Closing an energy window from both sides: 8 electrons in 7 orbitals of serine with its C5–O7 bond stretched to 1.75 Å

Serine (C₃H₇NO₃, SMILES OCC(N)C(=O)O, with its heavy atoms numbered from the left), with its C5–O7 bond stretched from 1.33 to 1.75 Å. Bond lengths in Å: C5–O6 1.20; O7–H14 0.97. We keep 8 electrons in 7 localized RHF/6-31G orbitals, and freeze the other 48. Filled in the mean field: 1 = σ(O7–H14), 2 = σ(C5–O7), 3 = π(C5–O6), 4 = p(O7). Empty: 5 = π*(C5–O6), 6 = σ*(C5–O7), 7 = σ*(O7–H14).

H = Σ h_pq E_pq + ½ Σ (pq|rs)(E_pq E_rs − δ_qr E_ps), where E_pq = a_p†a_q + b_p†b_q, and a and b annihilate up and down electrons. Our bounds are for this finite model, defined by these rounded integrals, with h_pq = h_qp, (pq|rs) = (qp|rs) = (rs|pq) and all others zero. Repulsion integrals under 10 were replaced by their mean field. All energies are in millihartree.
h11 = −4488, h22 = −4073, h33 = −2640, h44 = −4019, h55 = −2464, h66 = −3194, h77 = −3043, h12 = −268, h16 = 66, h17 = −644, h23 = −2, h26 = 525, h27 = 4, h34 = −21, h35 = −168, h45 = 198, h56 = −2, h67 = 15
(11|11) = 838, (11|22) = 531, (11|33) = 215, (11|44) = 637, (11|55) = 250, (11|66) = 428, (11|77) = 705, (22|22) = 654, (22|33) = 298, (22|44) = 576, (22|55) = 373, (22|66) = 563, (22|77) = 456, (33|33) = 593, (33|44) = 223, (33|55) = 521, (33|66) = 390, (33|77) = 202, (44|44) = 744, (44|55) = 273, (44|66) = 465, (44|77) = 541, (55|55) = 560, (55|66) = 465, (55|77) = 230, (66|66) = 583, (66|77) = 374, (77|77) = 672
(12|12) = 38, (14|14) = 59, (16|16) = 21, (17|17) = 180, (24|24) = 39, (25|25) = 14, (26|26) = 168, (27|27) = 20, (35|35) = 158, (36|36) = 10, (45|45) = 17, (46|46) = 17, (47|47) = 24, (56|56) = 25, (67|67) = 13
(11|12) = 18, (11|17) = 97, (11|26) = −158, (11|27) = 20, (11|35) = 28, (11|45) = −62, (22|12) = 46, (22|16) = −28, (22|17) = 122, (22|26) = −80, (22|35) = 69, (22|45) = −30, (33|12) = 13, (33|16) = −10, (33|17) = 10, (33|26) = 81, (33|34) = −10, (33|35) = −102, (33|45) = 35, (44|12) = 24, (44|17) = 165, (44|26) = −170, (44|27) = −13, (44|35) = 39, (44|45) = −75, (44|67) = 20, (55|12) = 13, (55|16) = −15, (55|17) = 24, (55|26) = 103, (55|35) = 15, (55|45) = 33, (66|12) = 28, (66|16) = −21, (66|17) = 92, (66|26) = 18, (66|35) = 65, (77|17) = 18, (77|26) = −128, (77|27) = 18, (77|35) = 22, (77|45) = −50, (77|67) = 12
(12|16) = −27, (12|17) = 19, (12|26) = −10, (12|27) = 16, (12|67) = −15, (14|15) = −10, (14|24) = 20, (14|47) = 30, (16|27) = −14, (16|67) = 13, (17|26) = −67, (17|27) = −19, (17|35) = 10, (17|45) = −25, (17|67) = 10, (23|56) = 10, (24|46) = −21, (24|56) = 11, (25|56) = 17, (26|35) = 27, (26|45) = 42, (27|67) = −14, (34|35) = 18, (36|56) = 11

We want a narrow window on the energy E of the lowest singlet. Is the lower bound or the trial state more at fault? The variational 2-RDM (two-electron reduced density matrix) lower bound, or bootstrap, is a semidefinite program. Its unknowns are the one- and two-body moments (expectation values), and it minimizes ⟨H⟩ under conditions that the true state meets. The moments that it finds, the minimizer, need not be those of any state. They can be taken real, and averaged over spin rotations. We start with the sum rules ⟨N⟩ = 8, ⟨E_pq N⟩ = 8⟨E_pq⟩ and ⟨S²⟩ = 0, and with ⟨O†O⟩ ≥ 0 for every O that removes two electrons (the P condition), adds two (Q) or moves one (G). At each step we try further conditions, going on to larger ones, up to a limit, if none gains much. We shortlist them by their results, and from that list keep the cheapest that gains at least two thirds as much as the best. We then try some larger trial states, and take the smallest that would gain more than that condition did. As if full CI were out of reach, we allow at most 416 coefficients.

For orbital 1, say, n1 = E11, m1 = 2 − n1, S1 is its spin, and z1, s1 and d1 project on zero, single and double occupation. A configuration lists the number of electrons in each orbital. The upper bound comes from a cheap configuration-interaction (CI) trial state, here CI in the configurations 2222000, 2202200, 2022020, 0222002, 1122011, 2121110, 2112110, 1221101 and 2220002, at −18036.015. Its main configurations, with their weights rounded down, are 2222000 94.9%, 2202200 2.4%, 2022020 1.3%, 0222002 0.60%, 1122011 0.24%, 2121110 0.22%. We start from the minimizer's likeliest configuration, and add others, now and later, in order of their gains in perturbation theory. Numbers are computed in floating point unless they are called proved. Proved bounds are rounded outwards. Unproved energies and gains can be off by 1 in their last digit, as we round them so that they add up. Working uses the printed numbers, an expectation value given without working uses the unrounded moments, and a 0 may be a small number rounded.

Step 1. P, Q and G give −18049.333, which leaves a gap of 13.318. We show a few of the moments, rounded, in units of 10⁻⁴. We mostly pick ones that differ a lot from the trial state's, or that a test below depends on.
moment | meaning | trial state | minimizer
d7 | σ*(O7–H14) doubly occupied | 62 | 103
m1n7 | holes in σ(O7–H14) times electrons in σ*(O7–H14) | 271 | 369
m2m3 | holes in σ(C5–O7) times holes in π(C5–O6) | 9 | 325
m2n7 | holes in σ(C5–O7) times electrons in σ*(O7–H14) | 24 | 236
m3n7 | holes in π(C5–O6) times electrons in σ*(O7–H14) | 0 | 355
S2·S7 | spin correlation of σ(C5–O7) and σ*(O7–H14) | 6 | 26
E62² | a pair from σ(C5–O7) to σ*(C5–O7) | −2261 | −2600
Against the trial state, the minimizer changes the terms of H that move no electrons by +23.76. Among the others, it saves most on moving a pair from σ(C5–O7) to σ*(C5–O7) (−5.70), then a pair from π(C5–O6) to π*(C5–O6) (−5.57), then two electrons from σ(C5–O7) and p(O7) to π*(C5–O6) and σ*(C5–O7) (−5.03).
With K = n5 + n6 + n7 electrons excited, ⟨K(K − 1)⟩/⟨K⟩ would be 1 for double excitations alone. It is 1.00 in the trial state and 1.95 in the minimizer, whose excitations come in larger bunches.

Erdahl's T1 condition is ⟨O†O + OO†⟩ ≥ 0 for any sum O of products of three annihilators. The three-body terms cancel. T2 is like T1, but for products of a creator followed by two annihilators. The negative eigenvalues of the whole T1 matrix, over spin orbitals, add up to −1895 in those units, with most weight on products of the orbitals 356 (20%), 127 (13%), 357 (8%) and 256 (6%). Those of T2 add up to −8643, led by 2†35 (5%), 5†37 (4%), 6†17 (4%) and 7†56 (3%).

To find the numbered tests, we scan thousands of simple inequalities at the minimizer, and pick a few that it breaks, favouring short ones with a large estimated gain.

(1) The spin of σ(C5–O7) can couple to σ*(O7–H14) only while that holds one electron, and S2·S7 is −¾ in a singlet and ¼ in a triplet. So S2·S7 ≤ ¼ s7.
⟨¼ s7 − S2·S7⟩ = ¼(32) − 26 = −18, which is impossible. The trial state gives 1.3.

(2) An odd number of electrons in σ(O7–H14), σ(C5–O7) and σ*(O7–H14) leaves a net spin. With Y = m1 + m2 − n7 − 1 and T = S1 − S2 + S7, Y + 2Tz is odd, so its square is at least 1, and averaging over rotations gives 3Y² + 4T² ≥ 3.
⟨Y²⟩ = ⟨1 − m1 − m2 + 3 n7 + 2 z1 + 2 z2 + 2 d7 + 2 m1m2 − 2 m1n7 − 2 m2n7⟩ = 10000 − 202 − 464 + 3(238) + 2(82) + 2(184) + 2(103) + 2(54) − 2(369) − 2(236) = 9684
⟨T²⟩ = ⟨¾ s1 + ¾ s2 + ¾ s7 − 2 S1·S2 + 2 S1·S7 − 2 S2·S7⟩ = ¾(38) + ¾(96) + ¾(32) − 2(−21) + 2(−21) − 2(26) = 72.5
⟨3Y² + 4T² − 3⟩ = 3(9684) + 4(72.5) − 30000 = −658, which is impossible. The trial state gives 105.

Braces limit O to some orbitals. Three sets in braces give the orbitals for each of O's three factors. Doublet or quartet limits O to that spin. We can ask that a few orbitals have a positive reduced density matrix, with only the electron numbers and spins that the other orbitals can complete. Its higher moments are new unknowns, shared with any other condition on those orbitals.
A condition's cost is its number of Lagrange multipliers: one for an equation or inequality, and r(r + 1)/2 for each spin block with r rows, which makes 3724 for P, Q and G. Its least eigenvalue is that of its matrix at the current minimizer, in the moments' units, with a row for each distinct product of operators. Its gain is the rise in the bound when we add it and solve again. A density matrix has a row for each allowed state. Higher moments are chosen to make the least eigenvalue as large as possible, even where kept conditions share them.
To search for good orbitals for a type of condition, we estimate the gains of many choices, solve with up to three of the most promising, and list the best. Other candidates may just take the orbitals of a numbered test. In all we solve with 12 conditions, and list 7.
condition | cost | least eigenvalue | gain
(2) alone | 1 | – | 0.545
(1) alone | 1 | – | 0.144
doublet T2 on {6,7}†{7}{1,2} | 36 | −43 | 0.914
(1) for every choice of orbitals | 42 | – | 0.145
density matrix of {1,2,7} | 105 | −3.0 | 1.168
T1 on {1,3}{2,5}{4,6,7} | 378 | −49 | 1.696
T1 on {2,3,4,5,6} | 875 | −63 | 2.645
We keep T1 on {2,3,4,5,6}, and the gap falls to 10.673.

We can also lower the upper bound. The trial state has 13 coefficients, one for each spin-adapted configuration, and we try some with more.
trial state | coefficients | fall in energy
the same CI with 2002220 and 2212100 added | 15 | 2.031
the same CI with 2002220, 2212100, 1122002 and 0202202 added | 17 | 3.435
CI with no singly occupied orbital (DOCI) | 35 | −7.737
CI with a fixed number of electrons in each group of orbitals (2 in {1,7}, 2 in {2,6}, 2 in {3,5}, 2 in {4}) | 37 | 0.044
We move to the same CI with 2002220, 2212100, 1122002 and 0202202 added, at −18039.450, and the gap falls to 7.238.

Step 2.
moment | meaning | trial state | minimizer
m1m3 | holes in σ(O7–H14) times holes in π(C5–O6) | 8 | 284
m1n6 | holes in σ(O7–H14) times electrons in σ*(C5–O7) | 23 | 183
m3n7 | holes in π(C5–O6) times electrons in σ*(O7–H14) | 8 | 289
E62 | an electron from σ(C5–O7) to σ*(C5–O7) | −18 | 163
E72E16 | electrons from σ(C5–O7) to σ*(O7–H14) and from σ*(C5–O7) to σ(O7–H14) | 0 | 46
⟨K(K − 1)⟩/⟨K⟩ is 1.64, against 1.03 in the trial state.

The negative eigenvalues of T1 add up to −1373, led by 126 (9%), 156 (9%), 357 (8%) and 337 (6%). Those of T2 add up to −6212, led by 6†37 (4%), 3†15 (4%), 5†37 (4%) and 3†16 (3%).

T2′ extends T2 by letting each of its two squares add its own single annihilators, on any of the same orbitals, to O.
(3) This tests the amplitude for moving two electrons from σ(C5–O7) and σ*(C5–O7) to σ(O7–H14) and σ*(O7–H14) with the T2′ operators u = E61a7, v = E72a7 and w = m1a2, writing (u,v) for ⟨u†v + vu†⟩.
(u,u) = ⟨n7 + ½ m1n6 − ½ m1n7 − ½ n6n7 − 2 S1·S6⟩ = 212 + ½(183) − ½(366) − ½(193) − 2(6) = 12
(v,v) = ⟨n7 − d7 − 2 S2·S7⟩ = 212 − 91 − 2(7) = 107
(w,w) = ⟨m1 + 2 z1⟩ = 200 + 2(80) = 360
(u,v) = ⟨E72E16⟩ = 46
(u,w) = ⟨½ E72E16⟩ = ½(46) = 23
(v,w) = ⟨−½ m1n7⟩ = −½(366) = −183
For O = 2u − 2v − w, (O,O) = 4(12) + 4(107) + 360 − 8(46) − 4(23) + 4(−183) = −356, which is impossible. The trial state gives 90. Mixing in 356/446 ≈ 80% of the trial state would repair it, so alone it can close at most that much of the gap.

(4) An odd number of electrons in σ(O7–H14), σ(C5–O7) and σ*(C5–O7) leaves a net spin. With Y = m1 + m2 − n6 − 1 and T = S1 + S2 + S6, Y + 2Tz is odd, so 3Y² + 4T² ≥ 3.
⟨Y²⟩ = ⟨1 − m1 − m2 + 3 n6 + 2 z1 + 2 z2 + 2 d6 + 2 m1m2 − 2 m1n6 − 2 m2n6⟩ = 10000 − 200 − 428 + 3(440) + 2(80) + 2(171) + 2(177) + 2(95) − 2(183) − 2(767) = 9838
⟨T²⟩ = ⟨¾ s1 + ¾ s2 + ¾ s6 + 2 S1·S2 + 2 S1·S6 + 2 S2·S6⟩ = ¾(40) + ¾(85) + ¾(86) + 2(−9) + 2(6) + 2(−61) ≈ 30
⟨3Y² + 4T² − 3⟩ = 3(9838) + 4(30) − 30000 = −366, which is impossible. The trial state gives 4.7.

We solve with 20 conditions, and list 9. From a long list like this one we also drop some at random, but never the best of all.
condition | cost | least eigenvalue | gain
(3) alone | 1 | – | 0.206
(4) alone | 1 | – | 0.152
density matrix of {1,2,6} | 105 | −0.99 | 0.169
T1 on {1,3}{2,5}{4,6,7} | 378 | −15 | 0.156
T2′ on {1,6,7}†{1,2}{2,7} | 480 | −22 | 0.467
density matrices of {1,2,6,7} and {2,5,6,7} | 1804 | −1.2 | 1.501
T2′ on {1,2,6,7}†{1,6,7}{2,6,7} | 2380 | −48 | 1.130
T2 on {1,2,6,7} | 2380 | −43 | 1.129
T1 on {1,2,4,5,6,7} | 2695 | −34 | 1.105
The last addition has cut the gain of T1 on {1,3}{2,5}{4,6,7} from 1.696 to 0.156. We keep the density matrices of {1,2,6,7} and {2,5,6,7}, and the gap falls to 5.737.

trial state | coefficients | fall in energy
the same CI with 2021120 and 0022022 added | 19 | 1.055
the same CI with 2021120, 0022022, 2122010 and 2221100 added | 21 | 1.764
CISD (up to two electrons moved from 2222000) | 91 | 0.640
multireference CISD (up to two electrons moved from 2222000, 2202200 or 2022020) | 202 | 3.889
We move to the same CI with 2021120, 0022022, 2122010 and 2221100 added, at −18041.214, and the gap falls to 3.973.

Step 3.
moment | meaning | trial state | minimizer
m1n5 | holes in σ(O7–H14) times electrons in π*(C5–O6) | 13 | 226
m3n7 | holes in π(C5–O6) times electrons in σ*(O7–H14) | 8 | 222
n5n7 | electrons in π*(C5–O6) times electrons in σ*(O7–H14) | 13 | 241
E62 | an electron from σ(C5–O7) to σ*(C5–O7) | 198 | 144
E71E62 | electrons from σ(O7–H14) to σ*(O7–H14) and from σ(C5–O7) to σ*(C5–O7) | 870 | 978
Against the trial state, the minimizer changes the terms of H that move no electrons by +8.59. Among the others, it saves most on moving two electrons from σ(O7–H14) and σ(C5–O7) to σ*(C5–O7) and σ*(O7–H14) (−1.32), then an electron from σ(C5–O7) to σ*(C5–O7) (−1.24), then two electrons from σ(C5–O7) and p(O7) to π*(C5–O6) and σ*(C5–O7) (−1.24).
⟨K(K − 1)⟩/⟨K⟩ is 1.40, against 1.04 in the trial state.

The negative eigenvalues of T1 add up to −254, led by 155 (16%), 337 (10%), 467 (9%) and 235 (6%). Those of T2 add up to −1760, led by 5†37 (9%), 3†15 (8%), 5†35 (4%) and 3†35 (4%).

Three-positivity is ⟨O†O⟩ ≥ 0 for every O with terms of degree one and three, with the three-body moments as new unknowns.
We solve with 19 conditions, and list 9.
condition | cost | least eigenvalue | gain
T1 on {1,2,6}{2,6,7}{3,4,5} | 1074 | −6.2 | 0.102
three-positivity on {3,5,7} | 1094 | −28 | 0.078
T2′ on {1,2,6,7}†{1,6,7}{2,6,7} | 2380 | 0.07 | 0.000
doublet T2 on {1,3,4,5}†{3,5,7}{1,3,4,5,7} | 3570 | −50 | 0.102
three-positivity on {3,4,5,7} | 5732 | −39 | 0.180
all of T1 | 6958 | −25 | 0.279
quartet T2 on {1,2,3,4,5,7}†{1,3,4,5,6,7}{2,3,4,5,6,7} | 8001 | −25 | 0.250
quartet T2 | 10878 | −26 | 0.309
T2′ on {1,3,4,5,6,7}†{1,3,4,5}{1,3,5,6,7} | 23271 | −95 | 0.347
We keep all of T1, and the gap falls to 3.694.

trial state | coefficients | fall in energy
the same CI with 1212101, 1122020, 2022002 and 1102211 added | 27 | 0.903
the same CI with 1212101, 1122020, 2022002, 1102211, 2220020, 2220200, 0121112 and 0222020 added | 32 | 1.458
multireference CISD (up to two electrons moved from 2222000 or 2202200) | 148 | 0.921
CISDT (up to three electrons moved from 2222000) | 255 | −0.142
We move to the same CI with 1212101, 1122020, 2022002 and 1102211 added, at −18042.117, and the gap falls to 2.791.

Step 4.
moment | meaning | trial state | minimizer
m1m3 | holes in σ(O7–H14) times holes in π(C5–O6) | 11 | 139
m3n7 | holes in π(C5–O6) times electrons in σ*(O7–H14) | 11 | 151
n5n7 | electrons in π*(C5–O6) times electrons in σ*(O7–H14) | 16 | 157
E62 | an electron from σ(C5–O7) to σ*(C5–O7) | 193 | 149
E62E54 | electrons from σ(C5–O7) to σ*(C5–O7) and from p(O7) to π*(C5–O6) | −1126 | −1253
⟨K(K − 1)⟩/⟨K⟩ is 1.27, against 1.04 in the trial state.

The whole T1 matrix has hardly any negative part. The negative eigenvalues of T2 add up to −430, led by 3†35 (9%), 5†35 (9%), 3†33 (5%) and 5†55 (4%).

condition | cost | least eigenvalue | gain
quartet T2 | 10878 | −3.0 | 0.114
three-positivity on {1,3,4,5,6} | 21330 | −26 | 0.183
T2′ on {1,3,4,5,6,7}†{1,3,4,5}{1,3,5,6,7} | 23271 | −44 | 0.199
T2 on {1,2,4,5,6,7}†{1,3,4,5,6}{1,3,5,6,7} | 25005 | −11 | 0.125
We keep three-positivity on {1,3,4,5,6}, and the gap falls to 2.608.

trial state | coefficients | fall in energy
the same CI with 0222020 and 2220020 added | 29 | 0.293
the same CI with 0222020, 2220020, 2220200 and 0121112 added | 32 | 0.555
multireference CISD (up to two electrons moved from 2222000 or 2202200) | 148 | 0.018
CI with at most two singly occupied orbitals | 245 | −10.057
We move to the same CI with 0222020 and 2220020 added, at −18042.410, and the gap falls to 2.315.

We stop here, as the conditions' gains have become small next to their total so far.

These four additions cost 30967. Leaving out each addition in turn would lose 0.000, 0.279, 0.148 and 0.183. So T1 on {2,3,4,5,6} could now be dropped. For comparison, with the last trial state, P, Q and G would leave 2.821 with all of T1 at a cost of 6958, or 1.563 with all of T2′ at a cost of 74781.

For the conditions that we kept, the Lagrange multipliers write H as a constant plus terms with nonnegative expectation values (a sum-of-squares certificate, too long to print). Rounding them and the trial state, checking in exact arithmetic and rounding the result outwards proves −18044.726 ≤ E ≤ −18042.410.
Evaluating the certificate in the trial state shows where the remaining gap is, rounded so as to add up: 0.029 in P, 0.107 in Q, 1.339 in G, 0.190 in the density matrices of {1,2,6,7} and {2,5,6,7}, 0.478 in all of T1 and 0.172 in three-positivity on {1,3,4,5,6}. The other condition has under 0.001. Full CI, which is affordable here, gives −18043.816, so 1.406 of the gap is the trial state's own error.